From DQ towards DQG, one inequality at a time: GeCl at 3.2 Å, (9e, 7o)

The bond is stretched from 2.19 to 3.2 Å. H is the Coulomb Hamiltonian of 9 electrons in the 7 natural orbitals of a ²B₂ CASSCF/def2-SVP solution, with 20 inner orbitals (11 a₁, 1 a₂, 4 b₁, 4 b₂) kept full. This finite model is defined by its integrals in double precision, and its lower bounds say nothing about the continuum.

Orbitals (C2v labels; main atomic weights):
1 (b₂), 2 (b₁): Cl 3pπ
3 (a₁): Ge 4sσ
4 (a₁): σ; Cl 3p 72%, Ge 4p 26%
5 (b₂): Ge 4pπ
6 (a₁): σ*; Ge 4p 71%, Cl 3p 25%
7 (b₁): Ge 4pπ

The determinant Φ with occupations |2222100⟩ and unpaired spins up lies at −2534.3775 hartree. E is H's lowest doublet eigenvalue, in millihartree (mEh) from there, and −E will be called the correlation energy. Starting from the DQ lower bound, how much does each short violated inequality of type G buy?

Energy bounds are rounded outwards (lower ones down, upper ones up). The gaps and percentages that follow come from the printed numbers.

⟨H⟩ is linear in the one- and two-electron density matrices (the moments), so its minimum under conditions that every state obeys is a lower bound, here certified in interval arithmetic. The minimizing moments are called the optimum. With annihilators a, occupations n = a†a and their total N, ⟨B†B⟩ ≥ 0 for any linear combination B of monomials aa (D), a†a† (Q) or a†a (G). With S_z = S = 1/2, the sum rules are ⟨X(N↑ − 5)⟩ = ⟨X(N↓ − 4)⟩ = ⟨XS₊⟩ = 0 for X = 1 or a†a.

Full CI (124 ²B₂ functions) gives a state Ψ with the leading weights |2222100⟩ 0.899, |2220120⟩ 0.049, |2202102⟩ 0.013, |2221110⟩ 0.012, |2121111⟩ 0.011, |2120121⟩ 0.0033 and occupations 1.996, 1.982, 1.964, 1.862, 1.003, 0.141, 0.051. Ψ proves E ≤ −48.22 and is numerically exact, so a lower bound's gap to that is its own slack. DQ gives E ≥ −145.6, a gap of 202% of the correlation energy, and DQG gives E ≥ −50.92 (5.6%, in 0.2 s). Each step below finds a few monomials that expose a violation in the last optimum, imposes the condition on all their combinations (a small block of its matrix), and minimizes again. Progress is given as a share of the way from DQ to DQG. Moments are uncertified, and those of the DQ optimum include the occupations 1.484, 1.525, 1.878, 1.745, 1.144, 0.551, 0.672.

Step 1. The optimum violates G on orbitals 1 [Cl 3pπ] and 7 [Ge 4pπ]. For B = a†₁↑a₇↓, B†B = (1−n₁↑)n₇↓ = n₇↓ − n₁↑n₇↓ has the rounded mean 0.000 in Ψ, but −0.294 in that optimum. Then E ≥ −144.3, up by 1.3, and 1.4% of the way.

Step 2. The optimum violates G on orbitals 1, 2 [Cl 3pπ] and 5, 7 [Ge 4pπ]. Take B₁ = a†₂↑a₅↓ and B₂ = a†₁↑a₇↓.
rounded mean of | Ψ | after step 1
B₁†B₁ = (1−n₂↑)n₅↓ = n₅↓ − n₂↑n₅↓ | 0.000 | 0.075
B₂†B₂ = (1−n₁↑)n₇↓ = n₇↓ − n₁↑n₇↓ | 0.000 | 0.000
B₁†B₂ = a†₅↓a₂↑a†₁↑a₇↓ = −a†₁↑a†₅↓a₇↓a₂↑ | 0.000 | 0.230
In the last column B₂ has a mean square of about zero, which by Cauchy–Schwarz leaves no room for such a cross term. For B = B₁ − B₂, ⟨B†B⟩ = 0.075 + 0.000 − 2×0.230 = −0.385, against 0.000 in Ψ. Then E ≥ −144.3, with no visible gain.

Step 3. The optimum violates G on orbitals 1 [Cl 3pπ] and 5 [Ge 4pπ]. For B = a†₁↑a₅↓, B†B = (1−n₁↑)n₅↓ = n₅↓ − n₁↑n₅↓ has the rounded mean 0.000 in Ψ, but −0.112 in that optimum. Then E ≥ −143.8, up by 0.5, and 1.9% of the way.

Step 4. The optimum violates G on orbitals 2 [Cl 3pπ] and 7 [Ge 4pπ]. For B = a†₂↑a₇↓, B†B = (1−n₂↑)n₇↓ = n₇↓ − n₂↑n₇↓ has the mean 0.001 in Ψ, but −0.090 in that optimum. Then E ≥ −143.6, up by 0.2, and 2.1% of the way.

Step 5. The optimum violates G on orbitals 4 [σ], 6 [σ*] and 7 [Ge 4pπ]. Take B₁ = a†₆↑a₇↓ and B₂ = a†₄↑a₇↓.
rounded mean of | Ψ | after step 4
B₁†B₁ = (1−n₆↑)n₇↓ = n₇↓ − n₆↑n₇↓ | 0.018 | 0.079
B₂†B₂ = (1−n₄↑)n₇↓ = n₇↓ − n₄↑n₇↓ | 0.007 | 0.033
B₁†B₂ = −n₇↓a†₄↑a₆↑ | −0.001 | −0.141
In the last column the cross term's size exceeds the Cauchy–Schwarz limit √(0.079×0.033) = 0.051. For B = B₁ + B₂, ⟨B†B⟩ = 0.079 + 0.033 − 2×0.141 = −0.170, against 0.023 in Ψ. Then E ≥ −142.9, up by 0.7, and 2.9% of the way.

Step 6. The optimum violates G on orbitals 1, 2 [Cl 3pπ] and 7 [Ge 4pπ]. Take B₁ = n₁↓, B₂ = n₇↑ and B₃ = a†₂↓a₇↓.
rounded mean of | Ψ | after step 5
B₁†B₁ = n₁↓ | 0.996 | 0.663
B₂†B₂ = n₇↑ | 0.027 | 0.380
B₃†B₃ = (1−n₂↓)n₇↓ = n₇↓ − n₂↓n₇↓ | 0.007 | 0.188
B₁†B₂ = n₁↓n₇↑ | 0.027 | 0.412
B₁†B₃ = n₁↓a†₂↓a₇↓ | −0.011 | 0.273
B₂†B₃ = n₇↑a†₂↓a₇↓ | −0.002 | −0.091
For B = B₁ − B₂ − B₃, the last column gives ⟨B†B⟩ = 0.663 + 0.380 + 0.188 − 2×0.412 − 2×0.273 − 2×0.091 = −0.321, against 0.994 in Ψ. Then E ≥ −142.1, up by 0.8, and 3.7% of the way.

Step 7. The optimum violates G on orbital 6 [σ*]. For B = a†₆↑a₆↓, B†B = (1−n₆↑)n₆↓ = n₆↓ − n₆↑n₆↓ has the mean 0.007 in Ψ, but −0.058 in that optimum. Then E ≥ −141.5, up by 0.6, and 4.3% of the way.

Step 8. The optimum violates G on orbitals 1, 2 [Cl 3pπ] and 5, 7 [Ge 4pπ]. Take B₁ = a†₂↓a₅↓ and B₂ = a†₁↑a₇↑.
rounded mean of | Ψ | after step 7
B₁†B₁ = (1−n₂↓)n₅↓ = n₅↓ − n₂↓n₅↓ | 0.001 | 0.036
B₂†B₂ = (1−n₁↑)n₇↑ = n₇↑ − n₁↑n₇↑ | 0.000 | 0.003
B₁†B₂ = a†₅↓a₂↓a†₁↑a₇↑ = −a†₁↑a†₅↓a₇↑a₂↓ | 0.000 | −0.069
In the last column the cross term's size exceeds the Cauchy–Schwarz limit √(0.036×0.003) = 0.010. For B = B₁ + B₂, ⟨B†B⟩ = 0.036 + 0.003 − 2×0.069 = −0.099, against 0.001 in Ψ. Then E ≥ −141.5, with no visible gain.

Step 9. The optimum violates G on orbitals 4 [σ] and 6 [σ*]. Take B₁ = a†₄↑a₆↓ and B₂ = a†₆↑a₆↓.
rounded mean of | Ψ | after step 8
B₁†B₁ = (1−n₄↑)n₆↓ = n₆↓ − n₄↑n₆↓ | 0.054 | 0.113
B₂†B₂ = (1−n₆↑)n₆↓ = n₆↓ − n₆↑n₆↓ | 0.007 | 0.000
B₁†B₂ = −n₆↓a†₆↑a₄↑ | 0.003 | 0.076
In the last column B₂ has a mean square of about zero, which by Cauchy–Schwarz leaves no room for such a cross term. For B = B₁ − 2B₂, ⟨B†B⟩ = 0.113 + 4×0.000 − 4×0.076 = −0.191, against 0.070 in Ψ. Then E ≥ −141.0, up by 0.5, and 4.9% of the way.

Step 10. The optimum violates G on orbitals 2 [Cl 3pπ], 4 [σ], 6 [σ*] and 7 [Ge 4pπ]. Take B₁ = n₂↓, B₂ = n₇↑ and B₃ = a†₄↓a₆↓.
rounded mean of | Ψ | after step 9
B₁†B₁ = n₂↓ | 0.992 | 0.705
B₂†B₂ = n₇↑ | 0.027 | 0.356
B₃†B₃ = (1−n₄↓)n₆↓ = n₆↓ − n₄↓n₆↓ | 0.062 | 0.136
B₁†B₂ = n₂↓n₇↑ | 0.026 | 0.354
B₁†B₃ = n₂↓a†₄↓a₆↓ | 0.050 | −0.101
B₂†B₃ = n₇↑a†₄↓a₆↓ | 0.005 | 0.160
For B = B₁ − 2B₂ + 2B₃, the last column gives ⟨B†B⟩ = 0.705 + 4×0.356 + 4×0.136 − 4×0.354 − 4×0.101 − 8×0.160 = −0.427, against 1.404 in Ψ. Then E ≥ −140.5, up by 0.5, and 5.4% of the way.

Some later steps, taken in the same way:
step | type | the block's lowest eigenvalue | E ≥ | of the way | gap over −E
15 | G | −0.041 | −139.4 | 6.5% | 189%
20 | G | −0.035 | −139.0 | 7.0% | 188%
30 | G | −0.023 | −138.1 | 7.9% | 186%
40 | G | −0.018 | −136.6 | 9.5% | 183%

At step 10, withdrawing the block of step 1, 2, 3, 4, 5, 6, 7, 8, 9 or 10 would cost under 0.1, 0.1, 0.1, 0.8, 0.5, 1.7, under 0.1, under 0.1, 0.6 or 0.5 mEh. After step 40, the whole matrix still has an eigenvalue of −0.93 in G.